Is there a gap in a chain of 4 species with biased exchange?

Each site of an infinite chain has the states |0⟩, |1⟩, |2⟩, |3⟩, and H = Σhᵢ, where hᵢ acts on 2 consecutive sites as P₁ + P₂ + P₃ + P₄ + P₅ + (1/2)P₆, with orthogonal projectors on
P₁: |02⟩ − 3|20⟩
P₂: |03⟩ − 3|30⟩
P₃: |12⟩ − 2|21⟩
P₄: |13⟩ − 3|31⟩
P₅: |23⟩ − 4|32⟩
P₆: the span of |11⟩, |22⟩, |33⟩
Bound Δ, the infimum of the positive spectrum over all finite defects and domain walls between zero-energy states.

All bounds are rounded outwards (lower ones down, upper ones up). The percentage width comes from the printed bounds.

The moves conserve the counts N(1), N(2) and N(3). Up to period 3, the repeating patterns on which no term acts are 0, 01 and 001.

Upper bounds. H maps a finite defect in such patterns only to other shapes and positions of it, and any positive level among these is at least Δ (z is the Bloch phase per step, tried at ±1). A search of hundreds of defects for low levels gave these examples:
- …000 2 000… only hops, in steps of 1. On it 10H = 10 − 3z − 3z⁻¹. At z = 1 this is 2/5.
- …0101 2 0101… and …1010 2 1010… form a closed class, which travels in steps of 2. On it 10H = [[11,−4−3z⁻¹], [−4−3z,9]]. At z = 1 the lowest level is (2 − √2)/2 ≤ 0.292894.

On 3 sites, h₁+h₂ splits the strings on which it acts into connected classes. Those with the lowest nonzero levels are:
002 020 200 (and 3 more with this spectrum): [[1,−3,0], [−3,10,−3], [0,−3,9]]/10, eigenvalues 0, 7/10, 13/10
011 (and 1 more with this spectrum): 1/2
022 202 220 (and 3 more with this spectrum): [[6,−3,0], [−3,10,−3], [0,−3,14]]/10, characteristic polynomial (x − 1)(50x² − 100x + 33), eigenvalues (10 − √34)/10, 1, (10 + √34)/10
023 032 203 230 302 320: [[27,−40,−51,0,0,0], [−40,177,0,0,−51,0], [−51,0,170,−51,0,0], [0,0,−51,163,0,−40], [0,−51,0,0,170,−51], [0,0,0,−40,−51,313]]/170, eigenvalues 0, 7/10 (×2), 13/10 (×2), 2
102 120 210: [[1,−3,0], [−3,11,−4], [0,−4,8]]/10, characteristic polynomial x(50x² − 100x + 41), eigenvalues 0, (10 − 3√2)/10, (10 + 3√2)/10
112 121 211 (and 1 more with this spectrum): [[7,−4,0], [−4,10,−4], [0,−4,13]]/10, characteristic polynomial (x − 1)(100x² − 200x + 59), eigenvalues (10 − √41)/10, 1, (10 + √41)/10
223 232 322 (and 1 more with this spectrum): [[19,−8,0], [−8,34,−8], [0,−8,49]]/34, characteristic polynomial (x − 1)(1156x² − 2312x + 803), eigenvalues (34 − √353)/34, 1, (34 + √353)/34

A short certificate, checked exactly, is M = {h₁,h₂} + ΣᵢΣ_P aᵢ(P) g(P) Pᵢ ≥ 0, where h = Σg(P) P:
projector | g | a₁, a₂ | g − Σa
P₁, P₂, P₄, P₅ | 1 | 0.4, 0.48 | 0.12
P₃ | 1 | 0.44, 0.44 | 0.12
P₆ | 1/2 | 0.19, 0.19 | 0.12
The anticommutators have total weight 1 at distance 1, as in H², and farther terms commute and have products ≥ 0. So the translates of M add up to at most H² − 0.12H, and Δ ≥ 0.12.

Lower bounds. Let εₘ be the least nonzero level of m consecutive terms with open ends. Terms more than 1 apart commute, so their products are ≥ 0, and ‖h‖ ≤ 1. Squaring the block and adding its translates, as Knabe did, then gives Δ ≥ (mεₘ − 1)/(m − 1). Gosset and Mozgunov's weights j(m + 1 − j) on the terms give (35/32)(ε₅ − 1/7) at m = 5. More flexibly, a semidefinite program makes Σᵢⱼhᵢhⱼ/(m − |i − j|) − γΣhᵢ/m + Y⊗1 − 1⊗Y ≥ 0 on the block, where Y acts on the excited states of m − 1 terms, within each class of strings that they connect. Over all translates Y cancels and only distant products are missing, so H² ≥ γH and Δ ≥ γ.
m | largest matrix | εₘ ≥ | in the class of | Knabe | Gosset–Mozgunov | unknowns in Y | γ | seconds
2 | 6 | 0.3596 | 112 | none | none | 8 | 0.225 | 0.07
3 | 12 | 0.3320 | 0122 | none | 2/45 | 101 | 0.292893 | 0.2
4 | 30 | 0.3095 | 01223 | 0.0793 | 0.130 | – | not run | 0.09
5 | 90 | 0.2945 | 101223 | 0.118 | 0.165 | – | not run | 0.3

What mattered at m = 3. Each version of that inequality is limited by a worst block state (uncertified), whose products at distance 0, 1, … add up to about the best γ, in units of its energy. With Y = 0 it has 23, 40, 37% of its energy on successive terms, whereas Y forces equal shares.
version | % of its energy in the leading parts of h | products by distance | γ
Y = 0 | P₆: 43, P₁: 35, P₃: 22 | 0.786, −0.611, 0.0003 | 0.176
no products beyond distance 1 | P₃: 43, P₁: 39, P₆: 18 | 0.910, −0.622 | 0.2878
full | P₁: 50, P₃: 50 | 1.000, −0.707, ≈0 | 0.292893

So 0.292893 ≤ Δ ≤ 0.292894, a width of under 0.001% of the upper bound.